The order of levels in a three-term power-law potential in two dimensions

(a) A particle in two dimensions has H = −∇² + V with V = 2r³ − 1/r + 8/r² (ħ²/2m = 1). Let E(n, ℓ) be the level with n radial nodes and angular momentum ℓ ≥ 0. Place E(1, 1) among the nodeless levels E(0, ℓ).
(b) As in (a), with V = 4r³ − 1/r + 8/r².

Bounds are rounded outwards (lower ones down, upper ones up). Percentages come from the rounded numbers as printed.

(a) Sector ℓ = 1. Writing ψ = re^(iθ)f(r) makes f a radial function in 4 dimensions, with ∇²f = f″ + 3f′/r and weight r³. Let ξ = P exp(−∫W dr) have one node. States that vanish at ξ's node form a subspace of codimension one, on which Barta's argument works on each side, so E(1, 1) ≥ inf U with U = Hξ/ξ = V + div W − W² + (2WP′ − ∇²P)/P and div W = W′ + 3W/r. W is chosen to cancel the pole, and primes mean d/dr. Take P = r − 4/3 and W = 43r/12 − 263/72. Then
  2WP′ − ∇²P = 43r/6 − 263/36 − 3/r = (43/6 + 9/(4r))(r − 4/3)
  V + div W − W² = 2r³ − 1849r²/144 + 11309r/432 + 5135/5184 − 287/(24r) + 8/r²
  U = 2r³ − 1849r²/144 + 11309r/432 + 42287/5184 − 233/(24r) + 8/r²
  r²(U − 37529/1728) = 2r⁵ − 1849r⁴/144 + 11309r³/432 − 17575r²/1296 − 233r/24 + 8 = (r − 1)²[(r − 5/2)²(2r + 8551/8208) + (121/1026)(r − 37/11)²] + (2225/5184)(r − 3/5)² ≥ 0
so E(1, 1) ≥ 37529/1728 > 21.718.

Take φ = r⁶ e^(−6r) and the orthogonal χ = (r − 4/3)φ. Matrix elements are taken as (g, Hh) = ∫(g′h′ + Vgh). Averaging over the normalized φ², ⟨rⁿ⁺¹⟩/⟨rⁿ⟩ = (n + 16)/12, so ⟨1/r²⟩ = 24/35, ⟨1/r⟩ = 4/5, ⟨r⟩ = 4/3, ⟨r²⟩ = 17/9, ⟨r³⟩ = 17/6, ⟨r⁴⟩ = 323/72 and ⟨r⁵⟩ = 1615/216. Then
  (φ, Hφ) = ⟨2r³ + 36 − 73/r + 44/r²⟩ = 17/3 + 36 − 292/5 + 1056/35 = 1411/105
  (φ, Hχ) = ⟨2r⁴ − 8r³/3 + 36r − 127 + 442/(3r) − 176/(3r²)⟩ = 323/36 − 68/9 + 48 − 127 + 1768/15 − 1408/35 = 23/420
  (χ, Hχ) = ⟨2r⁵ − 16r⁴/3 + 32r³/9 + 36r² − 181r + 995/3 − 2368/(9r) + 704/(9r²)⟩ = 1615/108 − 646/27 + 272/27 + 68 − 724/3 + 995/3 − 9472/45 + 5632/105 = 9769/3780
  ‖χ‖² = ⟨r² − 8r/3 + 16/9⟩ = 17/9 − 32/9 + 16/9 = 1/9
The Ritz values solve (E − 1411/105)(E − 9769/420) = 529/19600, so E(0, 1) ≤ 15413/840 − √((275/56)² + 529/19600) < 13.436 and E(1, 1) ≤ 15413/840 + √((275/56)² + 529/19600) < 23.263.

Sector ℓ = 4, where ψ = r⁴f(r) times a harmonic and the weight is r⁹. Take f = φ = r^(15/2) e^(−8r), so that f′/φ = 15/(2r) − 8. Averaging over the normalized φ², ⟨rⁿ⁺¹⟩/⟨rⁿ⟩ = (n + 25)/16, so ⟨1/r²⟩ = 32/69, ⟨1/r⟩ = 2/3 and ⟨r³⟩ = 8775/2048. Then
  kinetic = ⟨64 − 120/r + 225/(4r²)⟩ = 64 − 80 + 600/23 = 232/23
  potential = ⟨2r³ − 1/r + 8/r²⟩ = 8775/1024 − 2/3 + 256/69 = 273505/23552
and E(0, 4) ≤ 232/23 + 273505/23552 < 21.700.

Sector ℓ = 5, where ψ = r⁵f(r) times a harmonic and the weight is r¹¹. Here H ≥ inf U with U = V + div W − W² and div W = W′ + 11W/r. For W = 2r,
  div W = 24 and W² = 4r²
  U = 2r³ − 4r² + 24 − 1/r + 8/r²
  r²(U − 656/27) = 2r⁵ − 4r⁴ − 8r²/27 − r + 8 = (r − 5/3)²(2r³ + 8r²/3 + 10r/3 + 31/12) + (89/108)(r − 1)² ≥ 0
so E(0, 5) ≥ 656/27 > 24.296.

So E(0, 4) < E(1, 1) < E(0, 5), with 21.718 ≤ E(1, 1) ≤ 23.263, a width of 16% of its numerical height above E(0, 1). Numerically (uncertified), E(1, 1) ≈ 22.7006, E(0, 1) ≈ 13.3062, E(0, 4) ≈ 21.6018 and E(0, 5) ≈ 25.4530.

(b) Sector ℓ = 1. Writing ψ = re^(iθ)f(r) makes f a radial function in 4 dimensions, with ∇²f = f″ + 3f′/r and weight r³. The isotonic potential V₀ = 841r²/100 + 3081/(400r²) has levels eₙ = (29/10)(4n + 79/10). Since
  r²(V − V₀ + 25/4) = 4r⁵ − 841r⁴/100 + 25r²/4 − r + 119/400 = (r − 11/8)²[(r − 1/4)²(4r + 917/400) + 919r²/400 + 73r/160] + 5783r/25600 + 10899/409600 ≥ 0
min–max gives E(1, 1) ≥ 3451/100 − 25/4 = 1413/50.

Take φ = r⁶ e^(−7r) and the orthogonal χ = (r − 8/7)φ. Averaging over the normalized φ², ⟨rⁿ⁺¹⟩/⟨rⁿ⟩ = (n + 16)/14, so ⟨1/r²⟩ = 14/15, ⟨1/r⟩ = 14/15, ⟨r⟩ = 8/7, ⟨r²⟩ = 68/49, ⟨r³⟩ = 612/343, ⟨r⁴⟩ = 5814/2401 and ⟨r⁵⟩ = 58140/16807. Then
  (φ, Hφ) = ⟨4r³ + 49 − 85/r + 44/r²⟩ = 2448/343 + 49 − 238/3 + 616/15 = 91943/5145
  (φ, Hχ) = ⟨4r⁴ − 32r³/7 + 49r − 148 + 1030/(7r) − 352/(7r²)⟩ = 23256/2401 − 19584/2401 + 56 − 148 + 412/3 − 704/15 = −848/12005
  (χ, Hχ) = ⟨4r⁵ − 64r⁴/7 + 256r³/49 + 49r² − 211r + 2319/7 − 11040/(49r) + 2816/(49r²)⟩ = 232560/16807 − 372096/16807 + 156672/16807 + 68 − 1688/7 + 2319/7 − 1472/7 + 5632/105 = 90571/36015
  ‖χ‖² = ⟨r² − 16r/7 + 64/49⟩ = 68/49 − 128/49 + 64/49 = 4/49
The Ritz values solve (E − 91943/5145)(E − 90571/2940) = 179776/2941225, so E(0, 1) ≤ 333923/13720 − √((53245/8232)² + 179776/2941225) < 17.87 and E(1, 1) ≤ 333923/13720 + √((53245/8232)² + 179776/2941225) < 30.82.

Sector ℓ = 3, where ψ = r³f(r) times a harmonic and the weight is r⁷. Take f = φ = r⁵ e^(−7r), so that f′/φ = 5/r − 7. Averaging over the normalized φ², ⟨rⁿ⁺¹⟩/⟨rⁿ⟩ = (n + 18)/14, so ⟨1/r²⟩ = 49/68, ⟨1/r⟩ = 14/17 and ⟨r³⟩ = 855/343. Then
  kinetic = ⟨49 − 70/r + 25/r²⟩ = 49 − 980/17 + 1225/68 = 637/68
  potential = ⟨4r³ − 1/r + 8/r²⟩ = 3420/343 − 14/17 + 98/17 = 86952/5831
and E(0, 3) ≤ 637/68 + 86952/5831 < 24.28.

Sector ℓ = 5, where ψ = r⁵f(r) times a harmonic and the weight is r¹¹. Here H ≥ inf U with U = V + div W − W² and div W = W′ + 11W/r. For W = 3r,
  div W = 36 and W² = 9r²
  U = 4r³ − 9r² + 36 − 1/r + 8/r²
  r²(U − 95/3) = 4r⁵ − 9r⁴ + 13r²/3 − r + 8 = (r − 5/3)²(4r³ + 13r²/3 + 10r/3 + 31/12) + (89/108)(r − 1)² ≥ 0
so E(0, 5) ≥ 95/3 > 31.66.

So E(0, 3) < E(1, 1) < E(0, 5), with 28.26 ≤ E(1, 1) ≤ 30.82, a width of 21% of its numerical height above E(0, 1). These bounds don't place E(0, 4). Numerically (uncertified), E(1, 1) ≈ 30.090, E(0, 1) ≈ 17.695, E(0, 3) ≈ 24.071, E(0, 4) ≈ 28.617 and E(0, 5) ≈ 33.691.